Is there a gap in a qubit chain with the moves 0100 ↔ 1000, 0101 ↔ 1010 ↔ 1100 and 0111 ↔ 1011?

Each site of an infinite chain has the states |0⟩, |1⟩, and H = Σhᵢ, where hᵢ acts on 4 consecutive sites as P₁ + P₂ + P₃ + P₄, with orthogonal projectors on
P₁: |0100⟩ − 2|1000⟩
P₂: 3|0101⟩ + |1010⟩ + |1100⟩
P₃: |0111⟩ − 2|1011⟩
P₄: the span of |0001⟩, |0011⟩, |1101⟩
Bound Δ, the infimum of the positive spectrum over all finite defects and domain walls between zero-energy states.

All bounds are rounded outwards (lower ones down, upper ones up). The percentage width comes from the printed bounds, as does the percentage after “at least”, which is rounded down.

The moves conserve the count N(1). Up to period 3, the repeating patterns on which no term acts are 0 and 1.

Upper bounds. H maps a finite defect in such patterns only to other shapes and positions of it, and any positive level among these is at least Δ (z is the Bloch phase per step, tried at ±1). A search of hundreds of defects for low levels gave these examples:
- …000 1 000… only hops, in steps of 1. On it 5H = 10 − 2z − 2z⁻¹. At z = 1 this is 6/5.
- …111 0000111 000… reaches more than 1000 shapes. Keeping 3, 10, 40, 200, 1000 of them, always adding the narrowest neighbour (widths up to 7, 7, 7, 9, 11), and minimizing ⟨H²⟩/⟨H⟩, which ignores zero modes, gives Δ ≤ 3.10, 0.752, 0.695, 0.694, 0.694.

On 5 sites, h₁+h₂ splits the strings on which it acts into connected classes. Those with the lowest nonzero levels are:
00100 01000 10000: [[1,−2,0], [−2,5,−2], [0,−2,4]]/5, eigenvalues 0, 3/5, 7/5
00111 01011 10101 11001 11010 11100: [[66,−22,0,0,0,0], [−22,89,15,15,0,0], [0,15,50,5,15,15], [0,15,5,5,0,0], [0,0,15,0,60,5], [0,0,15,0,5,5]]/55, characteristic polynomial x(x − 1)(605x⁴ − 2420x³ + 3013x² − 1186x + 44), eigenvalues 0, 0.0413, 0.683, 1, 1.32, …
01001 10001: [[1,−2], [−2,9]]/5, characteristic polynomial 5x² − 10x + 1, eigenvalues (5 − 2√5)/5, (5 + 2√5)/5
01111 10111 11011: [[1,−2,0], [−2,5,−2], [0,−2,9]]/5, characteristic polynomial (x − 1)(25x² − 50x + 1), eigenvalues (5 − 2√6)/5, 1, (5 + 2√6)/5

On 7 sites, h₁+h₂+h₃+h₄ has these lowest classes:
0000100 0001000 0010000 0100000 1000000: [[6,−2,0,0,0], [−2,10,−2,0,0], [0,−2,5,−2,0], [0,0,−2,5,−2], [0,0,0,−2,4]]/5, characteristic polynomial (5x − 4)(125x⁴ − 650x³ + 1145x² − 784x + 160), eigenvalues 0.349, 4/5, 1.08, 1.49, …
the 12 strings connected to 0000101: eigenvalues 0.167, 0.394, 0.591, 0.879, …
the 29 strings connected to 0000111: eigenvalues 0.0396, 0.111, 0.126, 0.154, …
the 34 strings connected to 0001111: eigenvalues 0.0397, 0.0487, 0.0695, 0.587, …
0010010 0100010 1000010: [[1,−2,0], [−2,10,−2], [0,−2,9]]/5, characteristic polynomial 25x³ − 100x² + 101x − 10, eigenvalues 0.111, 1.53, 2.36
the 14 strings connected to 0011111: eigenvalues 0.0432, 0.0632, 0.842, 0.918, …
0111110 1011110 1101110 1110110: [[1,−2,0,0], [−2,5,−2,0], [0,−2,10,−2], [0,0,−2,9]]/5, characteristic polynomial (x − 1)(25x³ − 100x² + 97x − 2), eigenvalues 0.0211, 1, 1.59, 2.39
0111111 1011111 1101111 1110111 1111011: [[1,−2,0,0,0], [−2,5,−2,0,0], [0,−2,10,−2,0], [0,0,−2,10,−2], [0,0,0,−2,9]]/5, characteristic polynomial (x − 1)(625x⁴ − 3750x³ + 7325x² − 4700x + 96), eigenvalues 0.0211, 1, 1.43, 1.99, …

Lower bounds. Let εₘ be the least nonzero level of m consecutive terms with open ends. Terms more than 3 apart commute, so their products are ≥ 0, and ‖h‖ ≤ 1. Squaring the block and adding its translates, as Knabe did, then gives Δ ≥ (mεₘ − 3²)/(m − 3), which no length below makes positive. More flexibly, a semidefinite program makes Σᵢⱼhᵢhⱼ/(m − |i − j|) − γΣhᵢ/m + Y⊗1 − 1⊗Y ≥ 0 on the block, where Y acts on the excited states of m − 1 terms, within each class of strings that they connect. Over all translates Y cancels and only distant products are missing, so H² ≥ γH and Δ ≥ γ.
m | largest matrix | εₘ ≥ | in the class of | unknowns in Y | γ | seconds
4 | 34 | 0.0210 | 0111110 | 275 | 0.0128 | 0.2
5 | 68 | 0.0211 | 01111110 | 1291 | 0.371 | 1
6 | 126 | 0.0211 | 011111110 | 5578 | 0.428 | 25
7 | 252 | 0.0211 | 0111111110 | – | not run | 0.09

What mattered at m = 5. Each version of that inequality is limited by a worst block state (uncertified), whose products at distance 0, 1, … add up to about the best γ, in units of its energy. With Y = 0 it has 2, 49, 14, 1, 34% of its energy on successive terms, whereas Y forces equal shares.
version | % of its energy in the leading parts of h | products by distance | γ
Y = 0 | P₄: 41, P₁: 36, P₃: 13, P₂: 10 | 1.000, −0.185, −0.145, −1.561, 0.009 | none
no products beyond distance 3 | P₁: 48, P₄: 31, P₂: 21, the rest: <1 | 1.0000, −0.7040, 0.1213, −0.3848 | 0.0324
full | P₁: 64, P₄: 22, P₂: 14, the rest: <1 | 1.000, −0.680, 0.088, −0.298, 0.262 | 0.371

So 0.428 ≤ Δ ≤ 0.694, a width of 38% of the upper bound. The level ε₇ ≤ 0.0212, with 44, 54, 2, <1, ≈0, ≈0, ≈0% of its energy on successive terms, lies at least 95% below Δ: the ends put it inside the bulk gap.